Slowest relaxation of a stirred mixture of 3 species

N particles react by
2A ⇌ 2B, k = 2 forward, 8 back
A + B ⇌ 2B, k = 2 forward, 4 back
A + B ⇌ 2C, k = 2 forward, 4 back
A + C ⇌ 2B, k = 2 forward, 4 back
A + C ⇌ 2C, k = 1 forward, 2 back
at rates k·nn′/N, or k·n(n − 1)/N for like reactants. Bound the master equation's least nonzero decay rate Δ, over all compositions, as N → ∞.

All bounds are rounded outwards (lower ones down, upper ones up). The percentage width comes from the printed bounds.

Write dp/dt = −Hp/N. Detailed balance holds at A:B:C = 2:1:1, so H is similar to a sum of positive terms hᵢⱼ, one for each pair of particles. Two particles: H = [[4,0,0,−16,0], [0,4,0,−8,−8], [0,0,3,−8,−4], [−4,−2,−2,32,0], [0,−2,−1,0,12]] on AA,AB,AC,BB,CC; and H = 0 on any other pair. So a pair term has norm at most 35.098.

Upper bounds. The fractions obey a′ = −4a² − 4ab − 3ac + 24b² + 6c², b′ = 4a² + 4ac − 28b² + 4c², c′ = 4ab − ac + 4b² − 10c². Near an equilibrium, linear observables are eigenfunctions up to an error of order 1/√N, so each nonzero eigenvalue x of the linearized dynamics is at least Δ. Its matrix is minus the Jacobian. For example, by composition A:B:C,
2:1:1 has [[23,−40,−6], [−20,56,−16], [−3,−16,22]]/4, x(4x² − 101x + 488) = 0, so Δ ≤ (101 − √2393)/8 ≤ 6.5103.

Lower bounds. H² sums products of pair terms that coincide (≥ 0), share one particle (T) or are disjoint (R ≥ 0). If T + tR ≥ κH for n particles and some fixed t, averaging over the n-subsets of N particles gives T + tR(n − 3)/(N − 3) ≥ κH(N − 2)/(n − 2). For large N the left side is at most H², so Δ ≥ κ/(n − 2). For n = 3, κ is the least generalized eigenvalue away from the zero mode. On the class of connected states on which H acts:
AAA,AAB,AAC,ABB,ABC,ACC,BBB,BBC,BCC,CCC: H = [[12,0,0,−16,0,0,0,0,0,0], [0,12,0,−8,0,−8,−48,0,0,0], [0,0,10,−8,0,−4,0,−16,0,0], [−12,−4,−4,40,0,0,−24,0,−8,0], [0,0,0,0,7,0,−24,−8,−4,−24], [0,−4,−2,0,0,18,0,−8,0,−12], [0,−4,0,−4,−2,0,96,0,0,0], [0,0,−4,0,−2,−4,0,32,0,0], [0,0,0,−4,−1,0,0,0,12,0], [0,0,0,0,−2,−2,0,0,0,36]], T = [[96,0,0,−256,0,0,384,0,128,0], [0,224,0,0,64,−112,−3264,64,64,96], [0,0,66,−120,0,−52,192,−64,64,48], [−192,0,−60,768,32,24,−2208,64,−288,0], [0,64,0,64,88,32,−1632,−24,−16,−648], [0,−56,−26,24,16,198,192,−88,0,−468], [48,−272,16,−368,−136,32,6192,16,16,48], [0,16,−16,32,−6,−44,48,16,8,24], [48,16,16,−144,−4,0,48,8,16,24], [0,8,4,0,−54,−78,48,8,8,876]], κ = −5.263
That proves nothing.

Lower bounds on Δ as n grows. Knabe's version uses only the n-particle gap ε and the pair term's norm, and the other columns are κ/(n − 2):
n | largest matrix | gap ε of H ≥ | Knabe (ε − 35.098)/(n − 2) | t = 0 | t = 1 | t = 100 | seconds
3 | 10 | 4.999 | none | fails (≈ −5.3) | fails (≈ −5.3) | fails (≈ −5.3) | 0.01
4 | 15 | 11.32 | none | fails (≈ −0.90) | 1.17 | 6.03 | 0.02
5 | 21 | 18.31 | none | 1.16 | 2.88 | 6.430 | 0.03
7 | 36 | 32.84 | none | 2.36 | 4.33 | 6.475 | 0.03
10 | 66 | 53.44 | 2.29 | 2.97 | 5.16 | 6.491 | 0.05
15 | 136 | 86.48 | 3.95 | 3.24 | 5.69 | 6.499 | 0.09
25 | 351 | 151.8 | 5.074 | 3.38 | 6.05 | 6.5043 | 0.6

So 6.5043 ≤ Δ ≤ 6.5103, a width of 0.092% of the upper bound. A worst state (uncertified) at n = 25, t = 100 has mean composition 49:24:27%, against 50:25:25% for the best equilibrium above.